Temple's bound by hand for the lowest S level of charges −3, −1, +13 with masses 5, 1, 20

Particles 1, 2 and 3 have charges −3, −1, +13 and masses 5, 1, 20, and move in continuous space. With ħ = 1,
H = p₁²/10 + p₂²/2 + p₃²/40 − 39/r₁ − 13/r₂ + 3/r₁₂,
where r₁ and r₂ are measured from particle 3 and p₃ = −p₁ − p₂.
The S sector has L = 0 and even parity. Its continuum starts at E∞ = −3042, the 1s energy of the pair (1, 3), whose reduced mass is 4. Enclose its lowest level E₁ with a single exponential, relative to the binding energy B = E∞ − E₁.

Bounds are rounded outwards (lower ones down, upper ones up). Gaps and the final percentages come from the printed numbers.

Removing the recoil. Particle 3's kinetic energy and a share of particle 1's attraction form a hydrogenic problem, so p₃²/40 − 7.8/r₁ ≥ −20 × 7.8²/2. That leaves an atom with a fixed centre:
H ≥ H′ = p₁²/10 + p₂²/2 − 31.2/r₁ − 13/r₂ + 3/r₁₂ − 608.4

The next level. Removing the positive term 3/r₁₂ lowers the first levels to −3126.5 (1s1s), −3063.125 (1s2s) and −3051.388… (1s3s). On 1s1s and 1s2s, r₁₂ has the matrix D ≈ [0.1159, −0.04287; −0.04287, 0.4617], and by Cauchy–Schwarz 1/r₁₂ is at least the operator that is D⁻¹ on them and 0 elsewhere (Bazley's projection). Adding 3D⁻¹ to their energies gives [−3099.695, 2.489; 2.489, −3056.396], with eigenvalues −3099.84 and −3056.25. 1s3s and the higher states stay put, so, rounding down, E₂ ≥ −3056.3. With no level in between, (H − E₁)(H + 3056.3) ≥ 0, which is Temple's E₁ ≥ ⟨H⟩ − σ²/(−3056.3 − ⟨H⟩) for a state with ⟨H⟩ < −3056.3 and variance σ².

An uncorrelated function. Take φ = exp(−156r₁ − 3r₂), with θᵢ the angle at particle i:
Hφ/φ = −3046.725 − 9.85/r₂ + 3/r₁₂ − 23.4 cos θ₃.
Here ⟨1/r₂⟩ = 3, ⟨1/r₁₂⟩ ≈ 2.998 and ⟨cos θ₃⟩ = 0, so ⟨H⟩ ≈ −3046.725 − 29.550 + 8.994 = −3067.281, which rounds up to −3067.28. Also ⟨1/r₁₂²⟩ ≈ 17.91, ⟨1/r₂²⟩ = 18, ⟨1/(r₂r₁₂)⟩ = 49140/2809, ⟨cos² θ₃⟩ = 1/3 and ⟨cos θ₃/r₁₂⟩ = 8112/148877. The covariances of 1/r₂, 1/r₁₂ and cos θ₃ are
[9.000, 8.500, 0; 8.500, 8.922, 0.05449; 0, 0.05449, 0.3333].
Weighted by the coefficients in Hφ/φ, the diagonal gives 873 + 80 + 183 and the cross terms −510, so σ² ≈ 626. Subtracting 626/10.98 gives −3124.3 ≤ E₁ ≤ −3067.28.

A correlated function. Take φ = exp(−156r₁ − 7.5r₂ − 1.4r₁₂):
Hφ/φ ≈ −3072.707 − 5.125/r₂ + 4.68/r₁₂ − 43.68 cos θ₁ − 10.5 cos θ₂ − 58.5 cos θ₃.
Here ⟨1/r₂⟩ ≈ 8.892, ⟨1/r₁₂⟩ ≈ 8.857, ⟨cos θ₁⟩ ≈ 0.04780, ⟨cos θ₂⟩ ≈ 0.9943 and ⟨cos θ₃⟩ ≈ 0.008924, so ⟨H⟩ ≈ −3072.707 − 45.572 + 41.451 − 2.088 − 10.440 − 0.522 = −3089.878, which rounds up to −3089.87. The covariances of 1/r₂, 1/r₁₂, cos θ₁, cos θ₂ and cos θ₃ are
[78.64, 67.07, 0.4299, −0.1514, −0.001359; 67.07, 76.24, −0.007109, −0.1479, 0.4299; 0.4299, −0.007109, 0.3330, −9.479e-4, −0.3302; −0.1514, −0.1479, −9.479e-4, 9.696e-4, −9.706e-4; −0.001359, 0.4299, −0.3302, −9.706e-4, 0.3334].
Weighted by the coefficients in Hφ/φ, the diagonal gives 2066 + 1670 + 635 + 0.1 + 1141 and the cross terms −4950, so σ² ≈ 562. Subtracting 562/33.57 gives −3106.7 ≤ E₁ ≤ −3089.87.

For scale, a separate calculation with 111 Hylleraas terms gives −3090.2072 ≤ E₁ ≤ −3090.2039, whose upper end gives B ≈ 48.2. These are several choices of exp(−αr₁ − βr₂ + γr₁₂), some tuned on a coarse grid:
choice | α, β, γ | E₁ ≤ | σ² | E₁ ≥ | gap/B
hydrogenic | 156, 12.3809…, 0 | −3085.7 | 3940 | −3220 | 2.8
tuned for ⟨H⟩ at γ = 0 | 156, 9.5, 0 | −3089.8 | 1840 | −3144.8 | 1.1
tuned for Temple at γ = 0 | 156, 3, 0 | −3067.28 | 626 | −3124.3 | 1.2
tuned for ⟨H⟩ | 156, 8.5, −1.25 | −3090.1 | 628 | −3108.7 | 0.39
tuned for Temple | 156, 7.5, −1.4 | −3089.87 | 562 | −3106.7 | 0.35
exact cusps | 156, 12.3809…, 2.5 | −3087.8 | 10080 | −3408 | 6.6

One more term, ψ = (1 + t f) exp(−156r₁ − 7.5r₂ − 1.4r₁₂), with t chosen for the lower bound:
f | t | E₁ ≤ | σ² | E₁ ≥ | gap/B
r₁₂² | −0.54 | −3089.99 | 543 | −3106.2 | 0.34
r₁r₂ cos θ₃ | 1.4 | −3089.8 | 523 | −3105.5 | 0.33
r₂² | 7.9 | −3085.5 | 485 | −3102.2 | 0.35
The table leaves out f = r₁₂, (r₁ − r₂)², r₁r₂, r₁, r₂ and (r₁₂ − r₂), each of which removes under 3% of the lower bound's error. For f = r₂², in Lehmann's form, E₁ ≥ −3056.3 + ‖(H + 3056.3)ψ‖²/⟨ψ|H + 3056.3|ψ⟩ ≈ −3056.3 − (1690 + 66.86t + 3.565t²)/(33.58 + 2.292t + 0.02514t²), which at t = 7.9 is at least −3102.2.

Measured from −3090.2039, that function's upper bound is 9.8% of B higher and its lower bound 25% lower, against 75% without repulsion. Bazley's small matrix itself gives E₁ ≥ −3099.9, which is 20% lower, and so beats every Temple bound from these one- and two-term functions.